A correlation in the spin-1 Ising antiferromagnet in a field on the honeycomb lattice

The infinite honeycomb lattice has sites A and B in each cell (x,y). The bonds are A–B, A–B(−1,0), A–B(0,−1) and their translates, where a bare letter means cell 0. Each site has a spin σ = +1, 0 or −1. The Boltzmann weight has a factor (1/2)^(σᵢσⱼ) for each bond and 2^σᵢ for each site. Bound ⟨σᵢσⱼ⟩ on sites A and B, averaged over the lattice's symmetries, in any periodic Gibbs state.

Bounds are rounded outwards (lower ones down, upper ones up), and the gaps between them come from the printed numbers.

Averaging over lattice symmetries keeps a state Gibbs. In a Gibbs state any finite set of free sites has Boltzmann probabilities given its boundary (the Dobrushin–Lanford–Ruelle equations), but the boundary's distribution is unknown. So any quantity's average lies between its least and greatest conditional mean, and terms that average to zero by symmetry may be added to it first. The tables give these conditional means, with one boundary state for each distinct row of means, and in each ⟨X⟩ is the wanted average.

Let site 0 = A be free, with the boundary 1 = B, 2 = B(−1,0), 3 = B(0,−1). Take X = (σ₀σ₁ + σ₀σ₂ + σ₀σ₃)/3, Y = σ₀ and V = (σ₁ + σ₂ + σ₃)/3. By symmetry ⟨Y⟩ = ⟨V⟩.
boundary | odds +:0:− | X | Y | V | X + (1/16)(Y − V)
+++ | 1:4:16 | −5/7 | −5/7 | 1 | −23/28
++0 | 1:2:4 | −2/7 | −3/7 | 2/3 | −0.354
++− | 1:1:1 | 0 | 0 | 1/3 | −0.021
+0− | 4:2:1 | 0 | 3/7 | 0 | 0.027
+−− | 16:4:1 | −5/21 | 5/7 | −1/3 | −0.173
0−− | 64:8:1 | −42/73 | 63/73 | −2/3 | −0.480
−−− | 256:16:1 | −85/91 | 85/91 | −1 | −0.813
X + (1/16)(Y − V) is least at +++, so ⟨X⟩ ≥ −23/28. X is greatest at ++− and +0−, so ⟨X⟩ ≤ 0.

Let sites 0 = B(−1,0) and 1 = A be free, with the boundary 2 = A(−1,0), 3 = A(−1,1), 4 = B, 5 = B(0,−1). Take X = σ₀σ₁, Y = (σ₀σ₂ + σ₀σ₃ + σ₁σ₄ + σ₁σ₅)/4, V = (σ₀ + σ₁)/2 and W = (σ₂ + σ₃ + σ₄ + σ₅)/4. By symmetry ⟨X⟩ = ⟨Y⟩ and ⟨V⟩ = ⟨W⟩.
boundary | X | Y | V | W | X + (24/23)(X − Y) − (6/11)(V − W) | X − (5/11)(X − Y) − (1/12)(V − W)
++++ | −15/97 | −27/97 | −27/97 | 1 | 0.672 | −334/3201
+++0 | −15/47 | −33/188 | −6/47 | 3/4 | 0.010 | −0.181
+++− | −15/31 | −9/31 | 0 | 1/2 | −0.413 | −0.354
++0− | −60/101 | −0.527 | 15/202 | 1/4 | −0.568 | −0.549
++−− | −0.654 | −0.797 | 81/734 | 0 | −0.565 | −0.728
+0+0 | −3/10 | 0 | 0 | 1/2 | −0.340 | −0.122
+0+− | −15/47 | −9/188 | 6/47 | 1/4 | −0.535 | −0.186
+00− | −51/143 | −75/286 | 30/143 | 0 | −0.5696 | −0.331
+0−− | −0.3877 | −0.5323 | 126/503 | −1/4 | −0.510 | −0.495
+−+− | −15/97 | 0 | 27/97 | 0 | −0.468 | −0.108
+−0− | −15/269 | −0.159 | 105/269 | −1/4 | −0.297 | −0.156
+−−− | −15/901 | −0.415 | 405/901 | −1/2 | −0.119 | −0.277
0−0− | 129/689 | −0.272 | 375/689 | −1/2 | 0.097 | −0.109
0−−− | 0.3203 | −0.5122 | 45/71 | −3/4 | 0.434 | −0.173
−−−− | 0.526 | −0.749 | 0.749 | −1 | 0.902 | −0.199
X + (24/23)(X − Y) − (6/11)(V − W) is least at +00−, so ⟨X⟩ ≥ −0.5696. X − (5/11)(X − Y) − (1/12)(V − W) is greatest at ++++, so ⟨X⟩ ≤ −334/3201.

Using every such identity gives a linear program for the boundary states' probabilities. Each row below adds one set of free sites, which replaces any that it contains. Gaps are relative to |⟨σᵢσⱼ⟩|, which is 0.333 at the Monte Carlo estimate.
region added | unknowns | ⟨σᵢσⱼ⟩ ≥ | ⟨σᵢσⱼ⟩ ≤ | gap | time
each single site | 10 | −0.687 | 0.000 | 206% | <0.01 s
B(−1,0), A | 27 | −0.553 | −0.114 | 132% | <0.01 s
B(0,−1), A(1,−1), A | 135 | −0.507 | −0.198 | 93% | 0.05 s
A, B, A(1,0), A(0,1) | 138 | −0.507 | −0.222 | 86% | 0.1 s
B(0,−1), A(1,−1), A, B, A(1,0) | 543 | −0.468 | −0.244 | 67% | 6 s
B(0,−1), A(1,−1), B(1,−1), A, B, A(1,0) | 230 | −0.468 | −0.244 | 67% | 1 s

In row 3, the range is [−0.632, 0.044] from one region and its own symmetries alone, [−0.562, −0.177] with identities between single sites and [−0.507, −0.193] with those between pairs. With the weight (1/2)^(σᵢσⱼ) changed to w^(σᵢσⱼ), row 3 gives [−0.979, −0.377] at w = 1/5, [−0.875, −0.295] at w = 1/3, [−0.153, −0.086] at w = 2/3 and [0.006, 0.016] at w = 4/5.